Certified correlations of the spin-(1, 3/2) Heisenberg sawtooth chain

Each cell n ∈ ℤ has spins aₙ and bₙ of lengths 1 and 3/2 (ħ = 1), and

H = Σₙ [−aₙ·bₙ − bₙ·aₙ₊₁ + aₙ·aₙ₊₁].

Bound the mean of O = (aₙ·bₙ)², averaged over n, in every ground state, and then other correlations.

Bounds are rounded outwards (lower ones down, upper ones up). Widths come from the printed bounds.

The spectrum of O runs from 1 to 6.25. A matrix-product state of bond dimension χ = 48 has energy at most U = −2.2831 per cell. A ground state of H is a trial state for H + tΣₙO, so if that operator's energy is at least L(t), then t⟨O⟩ ≥ L(t) − U.

For t = 1, that operator is the sum of the translates of

K = −0.395 a₁·b₁ − 0.605 a₂·b₂ − 0.55 b₁·a₂ − 0.45 b₂·a₃ + 0.465 a₁·a₂ + 0.535 a₂·a₃ + 0.335 (a₁·b₁)² + 0.665 (a₂·b₂)².

The lowest sectors of K begin at −0.4162 for total spin 2, −0.412 for 3, −0.4154 for 4 and −0.4162 for 5. So ⟨O⟩ ≥ (−0.417 + 2.2831)/1 ≥ 1.866.

For t = −0.5, take

K = −0.44 a₁·b₁ − 0.56 a₂·b₂ − 0.48 b₁·a₂ − 0.52 b₂·a₃ + 0.42 a₁·a₂ + 0.58 a₂·a₃ − 0.23 (a₁·b₁)² − 0.27 (a₂·b₂)².

The lowest sectors of K begin at −3.398 for total spin 3, −3.397 for 4 and −3.393 for 5. So ⟨O⟩ ≤ (−3.398 + 2.2831)/(−0.5) ≤ 2.230.

Averaged over translations, any state's density matrix on the consecutive sites a₁, b₁, a₂, b₂, a₃, b₃ (written a₁…b₃) has equal marginals on its first and last four spins. Minimizing the energy over all such matrices, at round values of t picked with hindsight from the optimization below, gives:

t | L(t) | ⟨O⟩
−1 | −5.551 | ≤ 3.268
−0.5 | −3.386 | ≤ 2.206
−0.2 | −2.7501 | ≤ 2.335
0.5 | −1.365 | ≥ 1.836
1 | −0.410 | ≥ 1.873
2 | 1.369 | ≥ 1.826

With t optimized for each side, and shown rounded, the interval closes as follows. Each row rests on separate certificates, which are not printed. Widths are fractions of the operator's spectral range.

best cluster tried of each length, by L(0) | L(0) | best t (lower, upper) | ⟨O⟩ | width | time
a₁b₁a₂ | −2.50001 | 1.45, −0.454 | 1.588 to 2.388 | 15% | 0.2 s
a₁…b₂ | −2.50001 | 2.78, −0.454 | 1.677 to 2.388 | 14% | 0.09 s
a₁…a₃ | −2.353 | 1.07, −0.40 | 1.868 to 2.184 | 6.0% | 0.1 s
a₁…b₃ | −2.350 | 1.02, −0.434 | 1.873 to 2.172 | 5.7% | 0.7 s

Without any U, a₁…b₃ allows 1 to 6.25; with U = −2.12499 (χ = 1), 1.756 to 2.520; with U = −2.256 (χ = 2), 1.849 to 2.234.

The same method bounds other means. The last two columns, from the density matrix that gives L(0) and from the trial state, are uncertified.

operator | spectral range | proved on a₁…b₃ | width | at L(0) | trial state
aₙ·bₙ | 4 | 0.585 to 1.200 | 15% | 0.984 | 0.979
aₙ·aₙ₊₁ | 3 | −0.896 to −0.132 | 25% | −0.407 | −0.325
(aₙ·bₙ)² | 5.25 | 1.873 to 2.172 | 5.7% | 1.994 | 2.031
bₙ·bₙ₊₁ | 6 | −0.892 to 2.25 | 52% | 2.234 | 2.093
aₙ·bₙ₊₁ | 4 | −1.606 to 1.191 | 70% | 0.935 | 0.725
aₙ·aₙ₊₂ | 3 | −0.845 to 1 | 62% | 0.980 | 0.706
bₙ·bₙ₊₂ | 6 | −3.154 to 2.25 | 90% | 2.234 | 2.069

The signs of ⟨bₙ·bₙ₊₁⟩, ⟨aₙ·bₙ₊₁⟩, ⟨aₙ·aₙ₊₂⟩ and ⟨bₙ·bₙ₊₂⟩ stay open.